Twelve quantum particles joined as a truncated tetrahedron: bounds from springs

Twelve distinguishable particles of mass 1, except that number 12 has mass 4, move in the two-dimensional continuum at zero total momentum. They are bonded along 1–2, 1–3, 1–10, 2–3, 2–7, 3–4, 4–5, 4–12, 5–6, 5–12, 6–7, 6–8, 7–8, 8–9, 9–10, 9–11, 10–11, 11–12, and H = Σpᵢ²/2mᵢ + Σ_bonds v(r), with ħ = 1. Bound the ground-state energy E for v = −1/r and v = r⁶.

Bounds are rounded outwards (lower ones down, upper ones up), and the constants in their formulas in the safe direction. Percentages come from the printed numbers.

If the kinetic energy is at least Σap², with each p conjugate to its bond, then E is at least the sum of the lowest levels e(a) of ap² + v. The naive split divides each particle's 1/2m equally among its bonds. Any springs kr²/2 on the bonds give a split that wastes nothing: if their ground state has ⟨r²⟩ = D on a bond, then a = kD²/2 and p = Σₗ⟨rₗ·r⟩pₗ/⟨r²⟩ (optimized Hall–Post). In the tables D, a and e are rounded down in turn, and sums count each bond of a row. For k = 1 the normal modes' z = ω² solve (z − 1)²(z − 3)(z − 4)²(z − 5)²(4z⁴ − 43z³ + 155z² − 209z + 75) = 0, and are 0.552, 1, 1, 2.14, 3, 3.44, 4, 4, 4.62, 5, 5, so Σω = ΣD ≈ 18.41.
bonds | naive a | D | a
1–2, 7–8 | 1/6 + 1/6 = 1/3 | 1.04072 | 0.54154
1–3, 6–8 | 1/6 + 1/6 = 1/3 | 1.04036 | 0.54117
1–10, 8–9 | 1/6 + 1/6 = 1/3 | 1.11349 | 0.61992
2–3, 6–7 | 1/6 + 1/6 = 1/3 | 1.04012 | 0.54092
2–7 | 1/6 + 1/6 = 1/3 | 1.11388 | 0.62036
3–4, 5–6 | 1/6 + 1/6 = 1/3 | 1.10414 | 0.60956
4–5 | 1/6 + 1/6 = 1/3 | 1.04075 | 0.54158
4–12, 5–12 | 1/6 + 1/24 = 5/24 | 0.80328 | 0.32262
9–10 | 1/6 + 1/6 = 1/3 | 1.04075 | 0.54158
9–11, 10–11 | 1/6 + 1/6 = 1/3 | 1.03517 | 0.53578
11–12 | 1/6 + 1/24 = 5/24 | 0.86334 | 0.37267

For v = −1/r, scaling gives e(a) = −1/a. The best springs obey k ∝ 1/D^(3/2), solved by iteration (0.2 s) and rounded.
bond | naive e | e at k = 1 | tuned k | D | a | e
1–2 (×2) | −3.000 | −1.847 | 0.39 | 1.6789 | 0.5496 | −1.820
1–3 (×2) | −3.000 | −1.848 | 0.4 | 1.6505 | 0.5448 | −1.836
1–10 (×2) | −3.000 | −1.614 | 0.34 | 1.8348 | 0.5723 | −1.748
2–3 (×2) | −3.000 | −1.849 | 0.39 | 1.6648 | 0.5404 | −1.851
2–7 | −3.000 | −1.612 | 0.33 | 1.8801 | 0.5832 | −1.715
3–4 (×2) | −3.000 | −1.641 | 0.39 | 1.6700 | 0.5438 | −1.839
4–5 | −3.000 | −1.847 | 0.59 | 1.2743 | 0.4790 | −2.088
4–12 (×2) | −4.800 | −3.100 | 1 | 0.8933 | 0.3989 | −2.507
9–10 | −3.000 | −1.847 | 0.4 | 1.6412 | 0.5387 | −1.857
9–11 (×2) | −3.000 | −1.867 | 0.44 | 1.5449 | 0.5250 | −1.905
11–12 | −4.800 | −2.684 | 0.77 | 1.0633 | 0.4352 | −2.298
Summing over bonds gives E ≥ −59.400 (naive), −35.522 (k = 1) and −34.970 (tuned k). Parabolas α + 1.96 kr²/2 that touch v lie above it, so envelope theory gives Σα + Σω ≤ −26.201 + 12.473 × √1.96, and E ≤ −8.738. A Gaussian with variances sD has ⟨H⟩ ≤ 3.1183/s − 18.505/√s, so E ≤ −27.453 at s = 0.114. Write it as exp(−ρ²/4s). Any function of this hyperradius ρ sees at most −0.56697∇² − 83.797/ρ in 22 dimensions, the operator that reproduces those terms, so E ≤ −28.083.
Thus −34.970 ≤ E ≤ −28.083. Relative to the best upper bound, the three splits fall short by 112%, 26% and 25%, and the envelope misses by 69%. Tuning the springs closes 7% of the gap left at k = 1.

For v = r⁶, scaling gives e(a) ≥ 2.60938 a^(3/4). The best springs obey k ∝ D², solved by iteration (0.2 s) and rounded.
bond | naive e | e at k = 1 | tuned k | D | a | e
1–2 (×2) | 1.144 | 1.6472 | 0.91 | 1.08289 | 0.53355 | 1.6289
1–3 (×2) | 1.144 | 1.6464 | 0.92 | 1.08205 | 0.53858 | 1.6404
1–10 (×2) | 1.144 | 1.8230 | 1 | 1.13115 | 0.63975 | 1.8665
2–3 (×2) | 1.144 | 1.6458 | 0.91 | 1.08294 | 0.53360 | 1.6291
2–7 | 1.144 | 1.8239 | 1 | 1.12849 | 0.63674 | 1.8599
3–4 (×2) | 1.144 | 1.8001 | 1 | 1.13162 | 0.64028 | 1.8677
4–5 | 1.144 | 1.6473 | 0.96 | 1.10843 | 0.58973 | 1.7560
4–12 (×2) | 0.804 | 1.1170 | 0.66 | 0.92343 | 0.28139 | 1.0081
9–10 | 1.144 | 1.6473 | 0.91 | 1.08166 | 0.53234 | 1.6262
9–11 (×2) | 1.144 | 1.6340 | 0.92 | 1.08724 | 0.54376 | 1.6523
11–12 | 0.804 | 1.2446 | 0.74 | 0.97040 | 0.34842 | 1.1833
Summing over bonds gives E ≥ 19.572 (naive), 28.9901 (k = 1) and 29.0114 (tuned k). Parabolas α + 2.77 kr²/2 that touch v lie below it, so envelope theory gives Σα + Σω ≥ −9.737 + 17.572 × √2.77, and E ≥ 19.508. A Gaussian with variances sD has ⟨H⟩ ≤ 4.3933/s + 1081.5 s³, so E ≤ 30.537 at s = 0.192. Functions of its hyperradius see at most −0.79879∇² + 0.078781 ρ⁶ in 22 dimensions, so E ≤ 30.226.
Thus 29.0114 ≤ E ≤ 30.226. Relative to the best upper bound, the three splits fall short by 35%, 4.1% and 4.0%, and the envelope misses by 35%. Tuning the springs closes 2% of the gap left at k = 1.